Bounds on ground-state correlations in the Hubbard model on the Lieb lattice at n = 8/9

Spin-½ electrons move on an infinite two-dimensional lattice with sites A, B and C in each cell. Each cell's bonds, with the far end's cell offset in brackets, are A–B, A–C, B–A(1,0), C–A(0,1). Coordination numbers are 4 for A, and 2 for B and C.

  H = −Σ_bonds t T_ij + Σ_sites U d_i,

with T_ij = Σ_σ (c†_iσ c_jσ + h.c.), n_i = n_i↑ + n_i↓ and d_i = n_i↑ n_i↓. Here t = 1 and U = 1. There are n = 8/9 electrons per site, or 8/3 per cell, and e is the ground-state energy per site. What can be proved about ⟨d(B00)⟩ and ⟨T(A00,B00)⟩ and about other local means, in any ground state averaged over the translations and point symmetries of H? Sites are named by position, so B10 is site B of cell (1,0).

Bounds and proved ranges are rounded outwards (lower ends down, upper ends up), and a tiny safety margin can shift even round values. Percentages and ratios come from the printed numbers.

Averaging also over spin rotations changes none of the means bounded here. The state's expectation values (moments) have the given density, and obey four more kinds of constraint. Minimizing and maximizing a mean over all symmetric moments that do so is a semidefinite program, whose dual certifies the range.

Positivity: ⟨O†O⟩ ≥ 0 for every O on one bond, and for all linear combinations of the following. Operators are taken from windows: those of radius 0 to 3, counted in bonds, around the sites A00 B00 hold 2, 6, 12 and 24 sites. The largest supplies c_i; b_i. That of radius 1 supplies S_i; {n_i, n_i²}; c_i c_i; c†_i c_j; c_i c_j; ñ_i c_j; S_i c_j; c†_i c_j c_j; S_i S_j; S_i c_l. Here a pair i, j is a bond; l is two bonds from i; ñ_i = n_i − 1; b_iσ = (2n_i,−σ − 1)c_iσ; S is the spin. Adjoints and all spin components are included. Positivity is also imposed for all O on the sites A00 B00 C00, A00 B00 A10 and B00 A10 B10. These involve 796 moments and give e ≥ −1.1393.

Energy: a ground state lies below every trial state. Uncorrelated sites, filled at random so as to minimize just the on-site terms, have energy 0. A Hartree–Fock state (local spins up to 0.19, a net spin of 0.11 per site) gives e ≤ −1.0992. Separate strips holding 11/12 of the bonds, in matrix-product states of bond dimension 120, give e ≤ −1.0396. So the moments' energy is held below −1.0992.

Stationarity: ⟨[H, O]⟩ = 0 for every number-conserving O. A search among O of low degree gave 35 independent equations with no new moments, raising the bound to −1.1374. Examples follow. We write P_ij = c†_i↑ c†_i↓ c_j↓ c_j↑ + h.c., X_ij = Σ_σ (c†_iσ c_jσ + h.c.) n_i,−σ, Y_ij = Σ_σ (c†_iσ c_jσ + h.c.)(n_i,−σ − n_j,−σ)², S_ij = ½ c†_i σ c_j + h.c. (σ being the Pauli matrices) and R_kij = c†_k↑ c†_k↓ (c_i↓ c_j↑ + c_j↓ c_i↑) + h.c.
O = Σ_σ n_i,−σ c†_iσ c_jσ − h.c., with i = B10, j = A10, gives after merging equivalent terms
  4⟨d(B10)⟩ − ⟨n(A10) n(B10)⟩ + 4⟨S(A10)·S(B10)⟩ + 2⟨P(A10,B10)⟩ − 0.5⟨X(A10,B10)⟩ + 0.5⟨X(B10,A10)⟩ + 0.5⟨Y(A10,B10)⟩ + 2⟨X(B10,C10)⟩ + ⟨X(B00,B10)⟩ − 0.5⟨n(B10) T(A10,A20)⟩ + 2⟨S(B10)·S(A10,A20)⟩ + ⟨R(B10,A10,A20)⟩ = 0.
Without stationarity, the moments found at the lowest and highest ⟨d(B00)⟩ make it −0.75 and 0.43.
O = Σ_σ c†_iσ c_jσ − h.c., with i = B10, j = A10, gives after merging equivalent terms
  −2⟨n(A10)⟩ + 2⟨n(B10)⟩ − ⟨X(A10,B10)⟩ + ⟨X(B10,A10)⟩ + 2⟨T(B10,C10)⟩ − ⟨T(A10,A20)⟩ + ⟨T(B00,B10)⟩ = 0.
Without stationarity, the moments found at the lowest and highest ⟨d(B00)⟩ make it −0.66 and 0.43.
O = Σ_σ n_i,−σ c†_iσ c_jσ − h.c., with i = A10, j = B10, gives after merging equivalent terms
  4⟨d(A10)⟩ − ⟨n(A10) n(B10)⟩ + 4⟨S(A10)·S(B10)⟩ + 2⟨P(A10,B10)⟩ + 0.5⟨X(A10,B10)⟩ − 0.5⟨X(B10,A10)⟩ + 0.5⟨Y(A10,B10)⟩ + ⟨X(A10,A20)⟩ − ⟨n(A10) T(B10,C10)⟩ + 4⟨S(A10)·S(B10,C10)⟩ + 2⟨R(A10,B10,C10)⟩ − 0.5⟨n(A10) T(B00,B10)⟩ + 2⟨S(A10)·S(B00,B10)⟩ + ⟨R(A10,B00,B10)⟩ = 0.
Without stationarity, the moments found at the lowest and highest ⟨d(B00)⟩ make it 0.16 and −0.13.

Stability: the state is a ground state of H − μN for some chemical potential μ, so ⟨O†[H − μN, O]⟩ ≥ 0. This is imposed for linear combinations of one-site operators from the window of radius 1. Since μ is unknown, they have to conserve N. For Hermitian O it is the sum rule ⟨[O, [H, O]]⟩ ≥ 0:
  O = d(B00) gives 2⟨X(B00,A00)⟩ ≥ 0;
  O = n(B00) gives 2⟨T(A00,B00)⟩ ≥ 0.

The table has the proved ranges as constraints are added, and then as some are weakened again.
constraints | ⟨d(B00)⟩ | ⟨T(A00,B00)⟩ | seconds
single bonds and energy | 0.000 to 0.516 | 0.835 to 1.886 | <0.1
positivity and energy | 0.041 to 0.178 | 0.889 to 0.966 | 5
+ stationarity | 0.077 to 0.163 | 0.909 to 0.962 | 6
+ stability | 0.077 to 0.163 | 0.909 to 0.962 | 5
no energy ceiling | 0.000 to 0.510 | −0.001 to 0.962 | 4
no energy ceiling and no stability | 0.000 to 0.519 | −0.962 to 0.962 | 4
For ⟨d(B00)⟩, stationarity narrows the range by 37%. With no ceiling it is 5.9 times as wide. For ⟨T(A00,B00)⟩, stationarity narrows the range by 31%. With no ceiling it is 18 times as wide, and there stability cuts 50% of the range.

With all constraints, the proved ranges are these, beside uncertified values.
mean | bonds apart | proved range | best trial state
⟨n(B00)⟩ | 0 | 0.808 to 0.899 | 0.845
⟨n(A00)⟩ | 0 | 0.869 to 1.050 | 0.976
⟨d(B00)⟩ | 0 | 0.077 to 0.163 | 0.144
⟨d(A00)⟩ | 0 | 0.162 to 0.263 | 0.237
⟨T(A00,B00)⟩ | 1 | 0.909 to 0.962 | 0.956
⟨T(B00,C00)⟩ | 2 | −0.241 to 0.395 | 0.124
⟨T(A00,A10)⟩ | 2 | −0.194 to 0.245 | 0.018
⟨T(B00,B10)⟩ | 2 | −0.478 to 0.773 | 0.092
⟨S(A00)·S(B00)⟩ | 1 | −0.156 to −0.055 | −0.091
⟨S(B00)·S(C00)⟩ | 2 | −0.209 to 0.124 | 0.034
⟨S(A00)·S(A10)⟩ | 2 | −0.104 to 0.075 | 0.001
⟨S(B00)·S(B10)⟩ | 2 | −0.316 to 0.139 | 0.035
⟨n(A00) n(B00)⟩ | 1 | 0.637 to 0.805 | 0.711
⟨n(B00) n(C00)⟩ | 2 | 0.471 to 0.918 | 0.706
⟨n(A00) n(A10)⟩ | 2 | 0.644 to 1.181 | 0.952
⟨P(A00,B00)⟩ | 1 | 0.044 to 0.151 | 0.114

The sign of the spin correlation is antiferromagnetic for ⟨S(A00)·S(B00)⟩, and left open for ⟨S(B00)·S(C00)⟩, ⟨S(A00)·S(A10)⟩ and ⟨S(B00)·S(B10)⟩. The energy itself is known to 3.5% of the 1.0992 gained over the uncorrelated sites: −1.1374 ≤ e ≤ −1.0992.